Building the Kantorovich potential of six electrons on 11 sites of a square lattice

A finite lattice model has six electrons, at most one per site. The sites are A (0,0), B (1,0), C (2,0), D (0,1), E (1,1), F (2,1), G (3,1), H (0,2), J (1,2), K (2,2), L (2,3):

  A B C
  D E F G
  H J K
      L

The Coulomb pair energy 60/r is rounded to w = 60, 42, 30, 27, 21, 20, 19, 17 at squared distances r² = 1, 2, 4, 5, 8, 9, 10, 13. The mean occupations are ρ = A 0.4, B 0.6, C 0.5, D 0.9, E 0.9, F 0.5, G 0.3, H 0.3, J 0.7, K 0.3, L 0.6. A plan is a mixture of configurations (lists of occupied sites) with these means, and V is the least mean repulsion of any plan. No quantum state with these occupations has less.

The pair energies are
   B  C  D  E  F  G  H  J  K  L
A 60 30 60 42 27 19 30 27 21 17
B    60 42 60 42 27 27 30 27 19
C       27 42 60 42 21 27 30 20
D          60 30 20 60 42 27 21
E             60 30 42 60 42 27
F                60 27 42 60 30
G                   19 27 42 27
H                      60 30 27
J                         60 42
K                            60

Given any potential u on the sites, call a configuration's repulsion minus its sum of u its net energy. If c is the lowest of the 462 net energies, averaging gives V ≥ c + Σ u_i ρ_i. Start from the potential of ρ less the one unit of charge nearest the site (its own first), rounded: u = A 170, B 200, C 169, D 200, E 244, F 209, G 135, H 175, J 206, K 189, L 128. The lowest is ACEGHK, with c = 482 − 170 − 169 − 244 − 135 − 175 − 189 = −600, so V ≥ −600 + 1147.3 = 547.3.

If every lowest configuration has at most k electrons in a set S, but ρ(S) > k, raising u on S by δ gains δ(ρ(S) − k), until a fuller configuration ties. Each step scans many sets for an S with a large gain. It lists the configurations that are lowest, then one that ties with them soonest and its present net energy.
1. S = DJ has ρ = 1.6 but gets none from ACEGHK. ABDFJL has 2 there, at 531 − 170 − 200 − 200 − 209 − 206 − 128 = −582, so δ = 18/2 = 9. Now u = (170, 200, 169, 209, 244, 209, 135, 175, 215, 189, 128), c = −600, V ≥ 561.7.
2. S = BCDEHL has ρ = 3.8 but gets 3 from ABDFJL, ACEGHK. BDEFJL has 4 there, at 607 − 200 − 209 − 244 − 209 − 215 − 128 = −598, so δ = 2. Now u = (170, 202, 171, 211, 246, 209, 135, 177, 215, 189, 130), c = −606, V ≥ 563.3.
3. S = ABCDEFG has ρ = 4.1 but gets 4 from ABDFJL, ACEGHK, BDEFJL. ACDEGJ has 5 there, at 555 − 170 − 171 − 211 − 246 − 135 − 215 = −593, so δ = 13. Now u = (183, 215, 184, 224, 259, 222, 148, 177, 215, 189, 130), c = −658, V ≥ 564.6.
4. S = CDEHL has ρ = 3.2 but gets at most 3 from ABDFJL, ACDEGJ, ACEGHK, BDEFJL. ACEFHL has 4 there, at 502 − 183 − 184 − 259 − 222 − 177 − 130 = −653, so δ = 5. Now u = (183, 215, 189, 229, 264, 222, 148, 182, 215, 189, 135), c = −673, V ≥ 565.6.
5. S = BCDK has ρ = 2.3 but gets at most 2 from ACDEGJ, ACEFHL, ACEGHK, BDEFHL, BDEFJL. ACDEHK has 3 there, at 564 − 183 − 189 − 229 − 264 − 182 − 189 = −672, so δ = 1. Now u = (183, 216, 190, 230, 264, 222, 148, 182, 215, 190, 135), c = −675, V ≥ 565.9.
6. S = CL has ρ = 1.1 but gets at most 1 from ACDEGJ, ACDEHK, ACDEJK, ACEGHK, BCDEHK, BDEFHL, BDEFJL, BDEGHK. ACEFHL has 2 there, at 502 − 183 − 190 − 264 − 222 − 182 − 135 = −674, so δ = 1. Now u = (183, 216, 191, 230, 264, 222, 148, 182, 215, 190, 136), c = −676, V ≥ 566.
7. S = DGKL has ρ = 2.1 but gets at most 2 from ACDEGJ, ACDEHK, ACDEJK, ACEFHL, ACEGHK, BCDEHK, BCDFJL, BDEFHL, BDEFJL. BDEGHK has 3 there, at 555 − 216 − 230 − 264 − 148 − 182 − 190 = −675, so δ = 1. Now u = (183, 216, 191, 231, 264, 222, 149, 182, 215, 191, 137), c = −678, V ≥ 566.1.

The lowest configurations can now be mixed into ρ, and such a plan attains the bound:
probability | configuration | repulsion | sum of u
0.4 | BDEFJL | 607 | 1285
0.2 | ACDEHK | 564 | 1242
0.1 | ACDEGJ | 555 | 1233
0.1 | ACEGHK | 482 | 1160
0.1 | BCDFJL | 534 | 1212
0.1 | BDEGJL | 534 | 1212
Hence V = 0.4·607 + 0.2·564 + 0.1·555 + 0.1·482 + 0.1·534 + 0.1·534 = 566.1, which is 73.53 below the mean field, Σ_{i<j} w_ij ρ_i ρ_j = 639.63. Relative to that 73.53, the gap was 26% initially, 3.8% after step 2, 0.68% after step 4 and 0.14% after step 6.

Since c doesn't depend on ρ, the same u is a tangent bound for every other density:
charge moved | tangent bound | exact | an optimal plan
0.1 from A to K | 566.1 + 0.1·8 = 566.9 | 567.3 | 0.4 BDEFJL + 0.1 ACDEHK + 0.1 ACDEJK + 0.1 ACEGHK + 0.1 BCDFJL + 0.1 BDEGJL + 0.1 CDEGHK
0.2 from G to C | 566.1 + 0.2·42 = 574.5 | 574.7 | 0.3 BDEFJL + 0.2 BCDEHK + 0.1 ACDEGJ + 0.1 ACDEJK + 0.1 ACDEJL + 0.1 ACEFHL + 0.1 BCDFJL
0.2 from H to C | 566.1 + 0.2·9 = 567.9 | 569.4 | 0.3 BDEFJL + 0.1 ACDEFL + 0.1 ACDEGJ + 0.1 ACDEGK + 0.1 ACEGHK + 0.1 BCDEJK + 0.1 BCDEJL + 0.1 BCDFJL
0.6 from B to A | 566.1 − 0.6·33 = 546.3 | 553.6 | 0.4 ADEFJL + 0.2 ACDEHK + 0.1 ACDEGJ + 0.1 ACDFJL + 0.1 ACEGHK + 0.1 ADEGJL